Saturation field of competing exchange on the martini lattice with centred triangles, J = (0.8, 1, −1)

Spins 1/2 sit on the infinite martini lattice with centred triangles. Its 2D cell has five sites (A1 to A3, B, C), and B(0,−1) is B shifted by (0,−1) cells. Each cell's nine bonds form three symmetry classes:
class 1, J₁ = 0.8: A1–A2, A1–A3, A2–A3 (making triangles)
class 2, J₂ = 1: A1–B(0,−1), A2–B, A3–B(−1,0) (making three-arm stars)
class 3, J₃ = −1: A1–C, A2–C, A3–C (spokes, making three-arm stars)
H = Σ J Sᵢ·Sⱼ − h Σ Sᶻᵢ counts each bond once, with ħ = 1. Bound h*, the least h at which the fully polarized state is a ground state.

Bounds are rounded outwards (lower ones down, upper ones up). Gaps come from the printed bounds.

Let p₁, p₂, p₃ average the singlet projector Π = 1/4 − S·S by class, and n average ν = 1/2 − Sᶻ. A cell's energy exceeds the polarized state's by −2.4 p₁ − 3p₂ + 3p₃ + 5hn. Since 0 ≤ Πᵢⱼ ≤ νᵢ + νⱼ, and the antiferromagnetic couplings sum to 2.6 at A1, 3 at B and 0 at C, h* ≤ 3.

Give a magnon, or one flipped spin, the amplitudes u = 3, −2, −2, 5, 0 on A1, A2, A3, B, C, changing sign with each step along the second axis. A bond's Π is then (Δu)²/2, and by class Σ(Δu)² is 2 × 5² = 50, 2 × 7² + 8² = 162 and 2 × 2² + 3² = 17. So h* ≥ (0.8 × 50 + 162 − 17)/(2 × 42) = 185/84 > 2.202.

This optimized state lies below the polarized one for h under its entry, by interval arithmetic.
state | h* ≥
one magnon, with Bloch phases (120°, −120°) per cell | 2.228
A search for compact bound states of two, three or four magnons found none that beats one magnon.

Spread the coefficients of −2.4 p₁ − 3p₂ + 3p₃ + 5hn over a cluster to make an operator W, perhaps with added terms whose weights cancel over equivalent places. If W ≥ 0, then summing its symmetry copies shows that no state lies below the polarized one, so h* ≤ h. Here is one of 9 clusters tried with tuned weights, the best trade-off of bound and simplicity in its size range:
I, C with its three neighbours and three further sites: C, A1, A2, A3, B, B(−1,0), B(0,−1)
The table has the best h at which a search by Newton's method certified each, to 0.001, with the number of free weights in brackets.
cluster | sites | equal weights | tuned weights | added pair terms | added three-site terms | gap relative to 2.228 | seconds
I | 7 | 2.229 | none free | none free | none free | 0.045% | 0.3

At h = 2.23, number the sites of I from 1 to 7 and share out these weights evenly:
Π, class 1, total −2.4: −2.4 over 2–3, 2–4, 3–4
Π, class 2, total −3: −3 over 2–7, 3–5, 4–6
Π, class 3, total 3: 3 over 1–2, 1–3, 1–4
ν, A sites, total 6.69: 6.69 over 2, 3, 4
ν, B sites, total 2.23: 2.23 over 5, 6, 7
ν, C sites, total 2.23: 2.23 over 1
With 1 to 6 flipped spins, W's lowest levels are 0.00050, 0.057, 0.16, 2.5, 4.9, 7.6, and no other sector of flipped spins goes below the least of them. Interval Cholesky factorization proves W ≥ 0.00049 outside the polarized state, where it vanishes, so h* ≤ 2.23. The table's 2.229 comes from a separate certificate at that h, with equal weights.

The best upper bound is the table's entry for I with equal weights, whose certificate isn't printed. So 2.228 ≤ h* ≤ 2.229. The two sides are only 0.001 apart.